Model of an ion on its carrier and first blue sideband: bounds on ⟨σz⟩

A doublet (σz = ±1, σ₊ = σ₋† = |↑⟩⟨↓|) couples to an untruncated oscillator a. In units of a's quantum,
H = a†a + 2.5σz + (σ₊ + σ₋) + 0.2(a†σ₊ + aσ₋).
Enclose ⟨σz⟩ in the lowest of the states that H connects to |0,↑⟩ (no quanta).

Bounds are rounded outwards (lower ones down, upper ones up), and pivots are rounded down. Widths come from the printed numbers.

aσ₋ annihilates |0,↑⟩, and σ₋ and a†σ₊ alternately generate |0,↑⟩, |0,↓⟩, |1,↑⟩, |1,↓⟩, |2,↑⟩, …. In this chain d(n) = ⟨n|H|n⟩ and β(n) = ⟨n−1|H|n⟩², counting sites from 0.
|j,↑⟩: d(2j) = j + 2.5, β(2j) = 0.04j.
|j,↓⟩: d(2j+1) = j − 2.5, β(2j+1) = 1.
Thus d = 2.5, −2.5, 3.5, −1.5, 4.5, −0.5, 5.5, 0.5, … and β = 0, 1, 0.04, 1, 0.08, 1, 0.12, 1, ….

The lowest state is a trial state for H + εσz, whose lowest level therefore obeys E(ε) ≤ E(0) + ε⟨σz⟩. So E(0) is needed from above, and E(±ε) from below. The state ψ = (19, −100, 4, −3) has Σψ² = 10386 and Σdψ² = 902.5 − 25000 + 56 − 13.5 = −24055, and the links subtract 2(1900√1 + 400√0.04 + 12√1) ≥ 3984, so ⟨H⟩ ≤ (−24055 − 3984)/10386 ≤ −2.6996. Its own value of σz, (361 − 10000 + 16 − 9)/10386 ≈ −0.927, is no bound.

For ε = 0.05, d(2j) = j + 2.55 and d(2j+1) = j − 2.55. For any weight q > 0, a link can lower the energy by at most qψ(n)² + (β/q)ψ(n−1)², by a completed square. So H ≥ diag R, with R(n) = d(n) − q(n) − β(n+1)/q(n+1) and q(0) = 0. The weights q(2j) = 0.8j and q(2j+1) = 0.8 give
R(2j) = j + 2.55 − 0.8j − 1.25 = 0.2j + 1.3,
R(2j+1) = j − 2.55 − 0.8 − 0.05 = j − 3.4.
Beyond site 3, R(n) ≥ R(5) = −1.4 ≥ x = −2.7463, so there the pivots of H − x, eliminated inwards by p(n) = d(n) − x − β(n+1)/p(n+1), are at least q(n). From q(4) = 1.6, rounding down:
p(3): 1.1963 − 0.08/1.6 → 1.1463
p(2): 6.2963 − 1/1.1463 → 5.4239
p(1): 0.1963 − 0.04/5.4239 → 0.1889
p(0): 5.2963 − 1/0.1889 → 0.0024
All are positive, so E(0.05) ≥ −2.7463.

For ε = −0.05, d(2j) = j + 2.45 and d(2j+1) = j − 2.45. The same q gives R(2j) = 0.2j + 1.2 and R(2j+1) = j − 3.3. Beyond site 3, R(n) ≥ R(5) = −1.3 ≥ x = −2.6537, and from q(4) = 1.6:
p(3): 1.2037 − 0.08/1.6 → 1.1537
p(2): 6.1037 − 1/1.1537 → 5.2369
p(1): 0.2037 − 0.04/5.2369 → 0.196
p(0): 5.1037 − 1/0.196 → 0.0016
So E(−0.05) ≥ −2.6537.

Hence ⟨σz⟩ ≥ (−2.7463 + 2.6996)/0.05 = −0.934 and ⟨σz⟩ ≤ (−2.6996 + 2.6537)/0.05 = −0.918. With more digits in the energies:
last site kept | ε | lower | upper | width/range of σz
1 | ±0.1 | −1.42 | −0.44 | 0.49
1 | ±0.01 | −5.76 | 3.90 | 4.8
1 | ±0.001 | −49.2 | 47.3 | 48
3 | ±0.1 | −0.9292 | −0.9229 | 0.0032
3 | ±0.01 | −0.932 | −0.920 | 0.0060
3 | ±0.001 | −0.975 | −0.877 | 0.049
6 | ±0.1 | −0.9287 | −0.9234 | 0.0027
6 | ±0.01 | −0.92641 | −0.92588 | 2.7e-4
6 | ±0.001 | −0.926174 | −0.926119 | 2.8e-5

The curvature −E″(0) ≈ 0.053 adds about 0.053|ε| to the width at small ε, while errors in the energies are divided by |ε|. From the row with last site 6 and ε = ±0.001, −0.926174 ≤ ⟨σz⟩ ≤ −0.926119.